Blume–Emery–Griffiths model on the cation lattice of the Th₃P₄ structure type, with J₁, K₁, h and D

The infinite cation lattice of the Th₃P₄ structure type has sites (1,0,−2), (−2,1,0), (2,3,0), (0,−2,1), (3,0,2), (0,2,3), repeated with periods (4,4,4), (4,−4,4) and (−4,4,4), with metric R² = x² + y² + z². Each site has a spin S = 0 or ±1, and H = Σ J SᵢSⱼ + Σ K Sᵢ²Sⱼ² + Σ D Sᵢ² − Σ h Sᵢ, counting each pair once, with couplings labelled by symmetry class.

class | R² | example | pairs per site
1 | 14 | (−2,1,0) to (0,−2,1) | 4

Bound the ground-state energy per site, E₀, for (J₁, K₁, h, D) = (3, 1, 23, 1), (4, −2, 1, −2) and (4, 4, 7, 16).

With spatial averages M = ⟨S⟩, Q = ⟨S²⟩, C = ⟨SᵢSⱼ⟩ and X = ⟨Sᵢ²Sⱼ²⟩, the energy per site is E = 4J₁C₁ + 4K₁X₁ − hM + DQ. An inequality that holds in every state of a small cluster can be averaged over all the cluster's symmetry images. That makes it a linear constraint on these moments in any configuration, periodic or not. Below, a, b, c, … are the values on a cluster's sites, in order, and brackets give the classes of their pairs. Each step adds a constraint that the last optimum violates, and minimizes E again. The steps were picked from a wider search, with the final certificate known.

For (3, 1, 23, 1), E = −23M + Q + 12C₁ + 4X₁. Term by term, E ≥ −35 at the moments (M, Q, C₁, X₁) = (1, 0, −1, 0).
On the site a (−2,1,0), the integer N = a has ⟨N⟩ = M and ⟨N²⟩ = Q, so N(N−1) ≥ 0 gives L₁ = −M + Q ≥ 0. It was −1 at the last optimum; now linear programming gives E ≥ −34 at (1, 1, −1, 0).
On (−2,1,0), (0,−2,1) [in class 1], (a+b−1)(a+b−2) ≥ 0 gives L₂ = 1 − 3M + Q + C₁ ≥ 0. It was −2; now E ≥ −56/3 at (1/3, 1, −1, 0).
On the sites of L₂, (a+b)(a+b−1) ≥ 0 gives L₃ = −M + Q + C₁ ≥ 0. It was −1/3; now E ≥ −33/2 at (1/2, 1, −1/2, 0).
On the sites of L₂, −a² − b² + a²b² ≥ −1 in all 3² states, so L₄ = 1 − 2Q + X₁ ≥ 0. It was −1; now E ≥ −25/2 at (1/2, 1, −1/2, 1).
On the sites of L₂, −a − b + a² + b² + ab − a²b² ≥ 0 in all 3² states, so L₅ = −2M + 2Q + C₁ − X₁ ≥ 0. It was −1/2; now E ≥ −11 at (1/2, 1/2, 0, 0).
On the equilateral triangle a (1,0,−2), b (−2,1,0), c (0,−2,1) [all pairs in class 1], (a+b+c−1)(a+b+c−2) ≥ 0 gives L₆ = 2 − 9M + 3Q + 6C₁ ≥ 0. It was −1; now E ≥ −28/3 at (2/3, 2/3, 1/3, 1/3).
The certificate is E + 28/3 = 2L₁ + 2L₂ + 4L₄ + (5/3)L₆, in which no term is negative. From above, a search of periodic cells suggests S = 0 where z ≡ 1 mod 2; otherwise S = +1 (6-site cell). Per cell SᵢSⱼ sums to 8 over 24 pairs, which matches the optimum, so E₀ = −28/3.
Relative to the ordering energy (a uniformly random configuration’s energy minus this one’s), 22/9 + 28/3 = 106/9, the gap went 218%, 209%, 79%, 61%, 27%, 14%, 0, and dropping one constraint reopens it to 1.9% (L₁), 30% (L₄) or 14% (L₆). Dropping just L₂ costs nothing. For general couplings the multipliers are (24K₁ − h + 3D)/2 on L₁, h − 4J₁ − 8K₁ − D on L₂, 4K₁ on L₄ and (8J₁ + 8K₁ − h + D)/6 on L₆. Varying h alone, the proof holds for 21 ≤ h ≤ 27.

For (4, −2, 1, −2), E = −M − 2Q + 16C₁ − 8X₁. With L₁ to L₆, E ≥ −233/9 at (−1/9, 1, −1, 1).
On the sites of L₆, (a+b+c)(a+b+c+1) ≥ 0 gives L₇ = M + Q + 2C₁ ≥ 0. It was −10/9; now E ≥ −39/2 at (1/6, 1, −7/12, 1).
On the sites of L₆, (a+b+c)(a+b+c−1) ≥ 0 gives L₈ = −M + Q + 2C₁ ≥ 0. It was −1/3; now E ≥ −18 at (0, 1, −1/2, 1).
On the sites of L₆, 2a² + 2b² + 2c² + 3ab + 3ac + 3bc − a²b² − a²c² − b²c² ≥ 0 in all 3³ states, so L₉ = 2Q + 3C₁ − X₁ ≥ 0. It was −1/2; now E ≥ −47/3 at (1/3, 1, −1/3, 1).
The certificate is E + 47/3 = (1/9)L₆ + (46/9)L₉ + (113/9)(1 − Q) + (26/9)(1 − X₁). Take S = −1 where x ≡ 1 mod 2; otherwise S = +1 (6-site cell). Per cell SᵢSⱼ sums to −8 over 24 pairs, which matches the optimum, so E₀ = −47/3.
Relative to the ordering energy, −44/9 + 47/3 = 97/9, the gap went 95%, 36%, 22%, 0, and dropping one constraint reopens it to 22% (L₉). Dropping just L₆ costs nothing. For general couplings the multipliers are h/9 on L₆, (12J₁ − 2h)/9 on L₉, (24J₁ − h − 9D)/9 on (1 − Q) and (2h − 12J₁ − 36K₁)/9 on (1 − X₁). Varying h alone, the proof holds for 0 ≤ h ≤ 24.

For (4, 4, 7, 16), E = −7M + 16Q + 16C₁ + 16X₁. With L₁ to L₉, E ≥ 0 at (0, 0, 0, 0).
The certificate is E = (1/2)L₇ + (15/2)L₈ + 8Q + 16X₁. Take S = 0 everywhere. Per cell SᵢSⱼ sums to 0 over 24 pairs, which matches the optimum, so E₀ = 0.
As M = (1/2)L₇ − (1/2)L₈, any configuration within ε of E₀ has −(1/15)ε ≤ M ≤ ε.

The searches whose results were kept took 0.2 s.